24 + 2 unequal charges on the sphere S² with the Coulomb repulsion 1/r

26 classical particles lie on the unit sphere in ℝ³: 24 of kind A with charge q = 1 and 2 of kind B with charge q = 6. A pair at chord distance r has the energy qq′ times 1/r. Enclose the lowest total energy E₀.

Bounds are rounded outwards (lower ones down, upper ones up). Unless stated otherwise, gaps come from the printed bounds, and shares of the gap are rounded so that they add up.

With t = x·y = 1 − r²/2, two unit charges have f(t) = 1/(2 − 2t)^(1/2). The zonal polynomials of S² are P₁ = t, P₂ = (3t² − 1)/2, P₃ = (5t³ − 3t)/2, P₄ = (35t⁴ − 30t² + 3)/8, … By the addition theorem, Σ_ij z_i z_j P_k(t_ij) ≥ 0 for any weights z.

First take z = q. Then any h = Σ c_k P_k ≤ f with c₁, c₂, … ≥ 0 gives E₀ ≥ [1296c₀ − 96h(1)]/2, as Σq = 36 and Σq² = 96. That is the Delsarte–Yudin problem for M = 27/2 ≈ 13.5 equal particles. If their low multipoles vanished, a particle's partners would have Σ t^j = M⟨t^j⟩ − 1, with the uniform average ⟨t^j⟩, that is −1, 3.5, −1, 1.7, −1, 0.9286, … The best h of degree m touches f at the nodes t of their Gauss or Radau rule, with weights w, and proves 48 Σ w f. The table uses the unrounded t and w.
m | t (w) | f(t) | lower bound
1 | −2/25 (12.5) | 0.6804 | 408.2
2 | −1 (3.05), 5/23 (9.45) | 0.5000, 0.7993 | 435.7
3 | −0.629 (5.95), 0.418 (6.55) | 0.5540, 0.9272 | 449.7
4 | −1 (1.23), −0.409 (5.89), 0.489 (5.39) | 0.5000, 0.5957, 0.9892 | 453.5
5 | −0.874 (2.27), −0.301 (5.2), 0.508 (5.02) | 0.5166, 0.6200, 1.008 | 454.2

A single h touches f at the same t for all pairs, whatever their charges. Instead give pairs of the kinds a and b their own h_ab = c_ab + Σ G_k[a, b] P_k ≤ f. If the matrices G_k are positive semidefinite, each multipole term T_k = ½ Σ_ij q_i q_j G_k[a_i, a_j] P_k(t_ij) is nonnegative, and E is a constant plus Σ_pairs qq′(f − h_ab) + Σ T_k. A certificate of degree 4, checked in interval arithmetic, is
h_AA = 0.85206 + 0.6096 P₁ + 0.3966 P₂ + 0.2321 P₃ + 0.093 P₄
h_AB = 0.82105 + 0.4958 P₁ + 0.2474 P₂ + 0.0938 P₃ + 0.0205 P₄
h_BB = 0.78225 + 0.4033 P₁ + 0.1544 P₂ + 0.038 P₃ + 0.0046 P₄
The G_k pass an exact positivity test, with determinants 3.4×10⁻⁵, 2.8×10⁻⁵, 2.1×10⁻⁵, 7.6×10⁻⁶. The constant is qq′c_ab for each pair, less ½q² Σ_k G_k[a, a] for each particle:
E₀ ≥ 276 × 0.85206 + 288 × 0.82105 + 36 × 0.78225 − 12 × 1.3313 − 36 × 0.6003 = 462.20556.

Semidefinite programs give the best certificates. The middle columns are the dual optimum's nearest shell with at least 0.05 partners, as t (partners), and are uncertified.
degree | A around A | A around B | B around B | lower bound | seconds
1 | 0.015 (23) | −0.138 (24) | −0.314 (1) | 409.6 | 0.07
2 | 0.344 (17.66) | 0.124 (17.63) | −0.158 (1) | 438.7 | 0.1
4 | 0.669 (9.09) | 0.306 (13.59) | −0.104 (0.28) | 462.23 | 0.2
6 | 0.758 (5.92) | 0.425 (10.24) | −0.595 (0.55) | 468.45 | 0.2
9 | 0.788 (4.69) | 0.484 (8.08) | −0.976 (0.98) | 470.050 | 0.4
15 | 0.789 (4.64) | 0.489 (7.89) | −0.938 (0.38) | 470.084 | 0.6
24 | 0.789 (4.64) | 0.491 (7.84) | −0.94 (0.32) | 470.087 | 1.5

The best of 800 numerical descents (point group D8h) has its nearest pairs in these ranges (up to four in a row).
pairs | t (partners) | energy of all such pairs
A around A | 0.81 to 0.78 (4), 0.71 (0.67), 0.52 (0.67), 0.33 to 0.3 (4) | 233.839
A around B | 0.49 (8), 0 (8), −0.49 (8) | 218.375
B around B | −1 (1) | 18.000
So 470.087 ≤ E₀ ≤ 470.214. Relative to the correlation energy (the 129.8 saved over random positions), the gap is 12% with a single h of degree 5, and with matrices 47% at degree 1, 24% at 2, 6.2% at 4, 1.4% at 6, 0.13% at 9, 0.10% at 15 and 0.098% at 24.

From unrounded values, the last gap comes from f − h on AA pairs (44%), T₈ (28%), T₆ (8%), T₁₄ (6%) and other terms, each no larger (14% in all). In the degree-24 certificate, the top eigenvectors of G₁, G₂, …, times the charges, weight a B 4.48, 3.19, 1.84, 0.54, −0.47, −1.16, −1.14, −0.77 times as much as an A, against the charge ratio 6.